Bounds on ground-state correlations in the spinless t–V model on a chain with pentagons and four sites per cell at n = 1/2

Spinless fermions move on an infinite one-dimensional lattice with sites A, B, C and D in each cell. Each cell's bonds, with the far end's cell offset in brackets, are of two types:
  α: A–B, B–C, C–D, A–D(1)
  β: A–A(1), C–C(1)
Coordination numbers are 4 for A and C, and 2 for B and D.

  H = Σ_bonds [−t T_ij + V q_i q_j],

with T_ij = c†_i c_j + h.c. and q_i = n_i − ½. Here t = 1 and V = 2. There are n = 1/2 fermions per site, or 2 per cell, and e is the ground-state energy per site. What can be proved about ⟨q(A0) q(A1)⟩ and ⟨T(A0,B0)⟩ and about other local means, in any ground state averaged over the translations and point symmetries of H? Sites are named by position, so B1 is site B of cell 1.

Bounds and proved ranges are rounded outwards (lower ends down, upper ends up), and a tiny safety margin can shift even round values. Percentages and ratios come from the printed numbers.

The state's expectation values (moments) have the given density, and obey four more kinds of constraint. Minimizing and maximizing a mean over all symmetric moments that do so is a semidefinite program, whose dual certifies the range.

Positivity: ⟨O†O⟩ ≥ 0 for every O on one bond, and for all linear combinations of the following. Operators are taken from windows: those of radius 0 to 3, counted in bonds, around the sites A0 B0 hold 2, 6, 14 and 22 sites. The largest supplies c_i. That of radius 2 supplies n_i; c†_i c_j; c_i c_j; q_i c_j. Here a pair i, j is a bond. Adjoints are included. Positivity is also imposed for all O on the sites A0 B0 C0 C1 D1. These involve 391 moments and give e ≥ −1.0319.

Energy: a ground state lies below every trial state. Uncorrelated sites, filled at random, have energy 0. A Hartree–Fock state with about equal densities on equivalent sites gives e ≤ −0.9470. Matrix-product states of bond dimension 16, 40 and 100 give e ≤ −0.9926, −0.9938 and −0.9939. So the moments' energy is held below −0.9939.

Stationarity: ⟨[H, O]⟩ = 0 for every number-conserving O. A search among O of low degree gave eight independent equations with no new moments, raising the bound to −1.0313. An example follows.
O = c†_i c_j − h.c., with i = B1, j = A1, gives after merging equivalent terms
  −2⟨q(A1)⟩ + 2⟨q(B1)⟩ − ⟨T(A1,C1)⟩ + ⟨T(B1,A2)⟩ + ⟨T(B1,D2)⟩ + ⟨T(A0,B1)⟩ + 2⟨q(A1) T(B1,C1)⟩ − 2⟨q(A2) T(A1,B1)⟩ − 2⟨q(B1) T(A1,D2)⟩ − 2⟨q(A0) T(A1,B1)⟩ = 0.
From the best trial state's unrounded means these terms are about −0.07, −0.07, 0.08, 0.07, 0.08, −0.13, 0.08, −0.03, 0.08 and −0.09, which cancel to two decimals. Without stationarity, the moments found at the lowest and highest ⟨q(A0) q(A1)⟩ make it 0.03 and −0.14.

Stability: the state is a ground state of H − μN for some chemical potential μ, so ⟨O†[H − μN, O]⟩ ≥ 0. This is imposed for linear combinations of one-site operators from the window of radius 2. Since μ is unknown, they have to conserve N. For Hermitian O it is the sum rule ⟨[O, [H, O]]⟩ ≥ 0:
  O = q(A0) gives 2⟨T(A0,B0)⟩ + 2⟨T(A0,A1)⟩ ≥ 0.

The table has the proved ranges as constraints are added, and then as some are weakened again.
constraints | ⟨q(A0) q(A1)⟩ | ⟨T(A0,B0)⟩ | seconds
single bonds and energy | −0.250 to 0.250 | −0.257 to 1.000 | <0.1
positivity and energy | −0.152 to −0.017 | 0.390 to 0.606 | 0.8
+ stationarity | −0.149 to −0.018 | 0.410 to 0.596 | 0.8
+ stability | −0.149 to −0.018 | 0.410 to 0.596 | 1
all four, with the mean-field ceiling −0.9470 | −0.176 to 0.025 | 0.329 to 0.609 | 0.9
no energy ceiling | −0.250 to 0.250 | −0.001 to 0.613 | 0.7
no energy ceiling and no stability | −0.250 to 0.250 | −0.588 to 0.613 | 0.8
For ⟨q(A0) q(A1)⟩, stationarity narrows the range by 3.0%. With no ceiling it is 3.8 times as wide. For ⟨T(A0,B0)⟩, stationarity narrows the range by 14%. With no ceiling it is 3.3 times as wide, and there stability cuts 49% of the range.

With all constraints, the proved ranges are these, beside uncertified values.
mean | bonds apart | proved range | best trial state | mean field
⟨q(A0)⟩ | 0 | −0.073 to 0.101 | 0.035 | 0.049
⟨q(B0)⟩ | 0 | −0.101 to 0.073 | −0.035 | −0.049
⟨T(A0,B0)⟩ | 1 | 0.410 to 0.596 | 0.550 | 0.589
⟨T(A0,A1)⟩ | 1 | 0.176 to 0.408 | 0.309 | 0.315
⟨T(A0,A2)⟩ | 2 | −0.153 to 0.191 | 0.016 | 0.012
⟨T(B0,D0)⟩ | 2 | −0.190 to 0.226 | 0.079 | 0.098
⟨T(A0,C0)⟩ | 2 | −0.160 to 0.057 | −0.080 | −0.098
⟨T(B0,A1)⟩ | 2 | −0.121 to 0.175 | 0.068 | 0.072
⟨T(A0,D0)⟩ | 2 | −0.202 to 0.046 | −0.135 | −0.159
⟨q(A0) q(A1)⟩ | 1 | −0.149 to −0.018 | −0.060 | −0.022
⟨q(A0) q(B0)⟩ | 1 | −0.152 to −0.095 | −0.115 | −0.089
⟨q(A0) q(C0)⟩ | 2 | −0.030 to 0.065 | 0.020 | 0.00001
⟨q(B0) q(A1)⟩ | 2 | −0.056 to 0.142 | 0.027 | −0.004
⟨q(B0) q(D0)⟩ | 2 | −0.043 to 0.110 | 0.023 | 0.00001
⟨q(A0) q(A2)⟩ | 2 | −0.100 to 0.136 | 0.013 | 0.002
⟨q(A0) q(D0)⟩ | 2 | −0.054 to 0.096 | 0.010 | −0.009

The ranges prove, for instance, ⟨T(A0,B0)⟩ > ⟨T(A0,A1)⟩. They exclude the mean-field value of ⟨q(A0) q(B0)⟩. The energy itself is known to 3.8% of the 0.9939 gained over the uncorrelated sites: −1.0313 ≤ e ≤ −0.9939.